Two electrons on a 3-sphere, between two solvable couplings

Two electrons on the surface of a 3-sphere in ℝ⁴ have H = −½(∇₁² + ∇₂²) + V, with V = 21/r along the chord r, for unit radius. For a radius of 21 bohr the energy is E/441 hartree. E is the lowest level of symmetry ³Dᵉ, whose states are functions of r times x₁y₁ − x₂y₂.

Bounds are rounded outwards (lower ones down, upper ones up), and λ's fraction of the way between the solvable couplings is rounded down. Relative errors come from the printed numbers.

Write the state as f(r) times the free state with orbital momenta 0 and 2. On f, H = 4 + K + V, and means ⟨…⟩ have the weight r⁴(4 − r²)^(3/2) on [0, 2]. Here Krᵏ = ¼k(k + 8) rᵏ − k(k + 3) rᵏ⁻². With V = λ/r and ε = E − 4, f = Σcₖrᵏ needs k(k + 3)cₖ = λcₖ₋₁ + [¼(k − 2)(k + 6) − ε]cₖ₋₂, with c₀ = 1.

To end at degree 4 the series needs ε = 12, and then c₁ = (1/4)λ, c₂ = −6/5 + (1/40)λ², c₃ = −(97/480)λ + (1/720)λ³, c₄ = 3/10 − (181/13440)λ² + (1/20160)λ⁴ and c₅ = (677/25600)λ − (251/537600)λ³ + (1/806400)λ⁵. The largest zero of c₅, λ² = 753/4 + √(225801/16), λ ≈ 17.5227, gives the nodeless ground state f ≈ 1 + 4.381r + 6.476r² + 3.932r³ + 0.8414r⁴.

To end at degree 5 the series needs ε = 65/4, and then c₁ = (1/4)λ, c₂ = −13/8 + (1/40)λ², c₃ = −(41/144)λ + (1/720)λ³, c₄ = 585/896 − (163/8064)λ² + (1/20160)λ⁴, c₅ = (23633/322560)λ − (421/537600)λ³ + (1/806400)λ⁵ and c₆ = −1105/21504 + (51343/17418240)λ² − (229/12441600)λ⁴ + (1/43545600)λ⁶. The largest zero of c₆, λ ≈ 24.3017, gives likewise f ≈ 1 + 6.075r + 13.14r² + 13.01r³ + 6.016r⁴ + 1.052r⁵.

ε(λ) is concave, being a minimum of linear functions, and λ = 21 lies at least 0.51295 of the way from 17.5227 to 24.3017, so ε ≥ 12 + 0.51295 × 17/4 ≥ 14.180. The two exact states, used as trial states, give the tangents 12 + 3.4773 × 0.63622 ≤ 14.213 and 65/4 − 3.3017 × 0.61882 ≤ 14.207, whose slopes are their means of 1/r.

At λ = 21 itself, take ε = 14.12, the best from a scan, and stop at degree 5, working with exact coefficients and rounding only for display:
f ≈ 1 + 5.25r + 9.613r² + 7.7531r³ + 2.6837r⁴ + 0.27119r⁵
(K + V − 14.12)f ≈ 0.005472r⁴ + 0.5776r⁵.
Both are positive, so Barta gives ε ≥ 14.12.
With 14.73 and degree 4:
f ≈ 1 + 5.25r + 9.552r² + 7.504r³ + 2.30868r⁴
(K + V − 14.73)f ≈ −0.1436r³ − 6.303r⁴.
Their signs differ everywhere, so the mean energy is lower and ε ≤ 14.73.

⟨Krᵏ⟩ = 0 and ⟨r⟩ = μ = (4096/945)/π ≈ 1.379680 give ⟨r²⟩ = 2, ⟨r³⟩ = (24/11)μ, ⟨r⁴⟩ = 14/3, ⟨r⁵⟩ = (768/143)μ, ⟨r⁶⟩ = 12, ⟨r⁷⟩ = (2048/143)μ and ⟨r⁸⟩ = 33, and so on. So Barta's unrounded f has ⟨f²⟩ ≈ 5377.7, mean 14.12 + 0.07472957 and variance 0.0003962. The series ends at degree 6 with one change of sign at λ ≈ 20.26, where the second level is therefore at least 21, and it rises with λ, so Temple subtracts 0.0003962/(21 − 14.19472957).

Against the estimate ε ≈ 14.19467562 from 14 powers:
method | ε | relative error
chord | ≥ 14.180 | 0.10%
series of degree 5 | ≥ 14.12 | 0.53%
Temple | ≥ 14.1946713 | 3.0×10⁻⁵%
better tangent | ≤ 14.207 | 0.087%
series of degree 4 | ≤ 14.73 | 3.8%
mean of Barta's f | ≤ 14.194730 | 0.00038%
Hence 18.1946713 ≤ E ≤ 18.194730.